Lowest level of a polyomino of 18 squares with free and attractive walls

· A B · C · ·
· D E F G H I
J K L M N O ·
P Q R · · · ·

In the union of these 18 unit squares, a particle has the energy ∫|∇ψ|² + ∮αψ², so that ∂ψ/∂n + αψ = 0 on the boundary. Here α = −2 along the left of AD, the top of AB and the top of F; and α = 0 (free, or Neumann) on every other wall. Bound the lowest eigenvalue λ, in the continuum. Also bound s = ∫ψ² over the walls with α = −2, for the normalized ground state.

Bounds are rounded outwards (lower ones down, upper ones up). Gaps and the bounds on s come from the printed numbers.

A constant ψ gives λ ≤ (−2×5)/18 = −5/9. Along a straight run of squares, the energy per unit probability is at least the lowest level of an interval with the same length and end coefficients.

direction | runs | length | α at the ends | level ≥
along x | AB | 2 | −2, 0 | −4.0054
along x | C | 1 | 0, 0 | 0
along x | DEFGHI | 6 | −2, 0 | −4.0001
along x | JKLMNO | 6 | 0, 0 | 0
along x | PQR | 3 | 0, 0 | 0
along y | ADKQ, BELR | 4 | −2, 0 | −4.0001
along y | CGN | 3 | 0, 0 | 0
along y | FM | 2 | −2, 0 | −4.0054
along y | HO, JP | 2 | 0, 0 | 0
along y | I | 1 | 0, 0 | 0

No square's two runs are cheaper than A's, so slicing gives λ ≥ −8.0055.

From above, try a piecewise bilinear ψ with these corner values:

 · 17  2  0  0  0  ·  ·
 ·  2  0  0  0  0  0  0
 0  0  0  0  0  0  0  0
 0  0  0  0  0  0  0  ·
 0  0  0  0  ·  ·  ·  ·

Summed over A to R, ∫|∇ψ|² = (1036 + 16 + 0 + 16 + 0 + 0 + 0 + 0 + 0 + 0 + 0 + 0 + 0 + 0 + 0 + 0 + 0 + 0)/6 = 178 and ∫ψ² = (1468 + 16 + 0 + 16 + 0 + 0 + 0 + 0 + 0 + 0 + 0 + 0 + 0 + 0 + 0 + 0 + 0 + 0)/36 = 125/3. The integral of ψ² is 662/3 where α = −2. So λ ≤ −158/25 ≤ −6.320.

Hersch's method gives each shared edge its own number p, and adds p∫ψ² over that edge to the energy on one side and −p∫ψ² on the other, which changes nothing in total. Each square then separates into intervals with these Robin coefficients at their ends (α at walls), and λ is at least the lowest square's level. The table gives each interval's two coefficients and its ground state, with rounded constants and coordinates measured within the square, and adds up the exact levels, each rounded down.

square | x ends: ground state | y ends: ground state | level ≥
A | (−2, 1.931): cosh(2.00(1−x) + 2.0) | (2.018, −2): sinh(2.00y + 2.7) | −4.0053 − 3.9987 = −8.0040
B | (−1.931, 0): cosh(2.00(1−x)) | (2.103, −2): sinh(2.00y + 1.8) | −4.0107 − 3.9925 = −8.0032
C | (0, 0): 1 | (−2.809, 0): cosh(2.83(1−y)) | −8.0015
D | (−2, 1.88): cosh(2.00(1−x) + 1.7) | (3.422, −2.018): sinh(2.00y + 0.67) | −4.0092 − 3.9946 = −8.0038
E | (−1.88, 2.022): sinh(1.88(1−x) + 1.6) | (1.341, −2.103): cosh(2.12y + 0.75) | −3.5221 − 4.4806 = −8.0027
F | (−2.022, 3.401): sinh(2.00(1−x) + 0.68) | (2.119, −2): sinh(2.00y + 1.8) | −4.0122 − 3.9914 = −8.0036
G | (−3.401, 2.814): cosh(3.40(1−x) + 1.2) | (2.435, 2.809): cos(1.89y − 0.91) | −11.5717 + 3.5702 = −8.0015
H | (−2.814, 2.809): cosh(2.81(1−x) + 3.5) | (−0.079, 0): cosh(0.285(1−y)) | −7.9187 − 0.0812 = −7.9999
I | (−2.809, 0): cosh(2.83(1−x)) | (0, 0): 1 | −8.0015
J | (0, −3.051): cosh(3.06x) | (2.863, 0): cos(1.18(1−y)) | −9.3902 + 1.3921 = −7.9981
K | (3.051, 2.527): sin(1.93x + 0.56) | (2.721, −3.422): cosh(3.42y + 1.1) | 3.7127 − 11.7158 = −8.0031
L | (−2.527, 1.798): cosh(2.53(1−x) + 0.89) | (2.829, −1.341): sinh(1.26y + 0.48) | −6.4132 − 1.5899 = −8.0031
M | (−1.798, 1.44): cosh(1.81(1−x) + 1.1) | (0, −2.119): cosh(2.17y) | −3.2725 − 4.7284 = −8.0009
N | (−1.44, 2.823): sinh(1.38(1−x) + 0.53) | (0, −2.435): cosh(2.47y) | −1.9003 − 6.1014 = −8.0017
O | (−2.823, 0): cosh(2.84(1−x)) | (0, 0.079): cos(0.277y) | −8.0784 + 0.0769 = −8.0015
P | (0, 0.331): cos(0.545x) | (0, −2.863): cosh(2.88y) | 0.2975 − 8.3006 = −8.0031
Q | (−0.331, −0.114): cosh(0.690(1−x) − 0.17) | (0, −2.721): cosh(2.74y) | −0.4757 − 7.5275 = −8.0032
R | (0.114, 0): cos(0.331(1−x)) | (0, −2.829): cosh(2.85y) | 0.1097 − 8.1115 = −8.0018

Hence λ ≥ −8.0040, set by A. Subdividing tightens this. Each row below uses the optimal p on its grid for the lower bound, and Rayleigh–Ritz with piecewise biquadratic functions for the upper one. Graded parts grow as 1:3:5:… from both ends.

parts per side | numbers p | functions | lower | upper | gap/(−upper) | time
1 | 24 | 97 | −8.0039 | −7.8813 | 1.6% | 6 ms
2 equal | 120 | 337 | −8.0037 | −7.9930 | 0.13% | 20 ms
4 graded | 528 | 1249 | −8.0034 | −8.0012 | 0.027% | 40 ms
8 graded | 2208 | 4801 | −8.00329 | −8.00309 | 0.0025% | 0.1 s
16 graded | 9024 | 18817 | −8.003259 | −8.003239 | 0.00025% | 1.0 s

If α = −2 is changed to β, the old ground state shows that the new level is at most −8.003239 + (β + 2)s.

β | lower | upper | hence
−3 | −18.001 | −17.999 | s ≤ 10.00
−2.2 | −9.6819 | −9.6817 | s ≤ 8.40
−1.8 | −6.4858 | −6.4856 | s ≥ 7.58
−1 | −2.0290 | −2.0287 | s ≥ 5.97

The best biquadratic trial state has s = 7.99, with 50.1% along the top of AB, 49.9% along the left of AD and <0.1% along the top of F.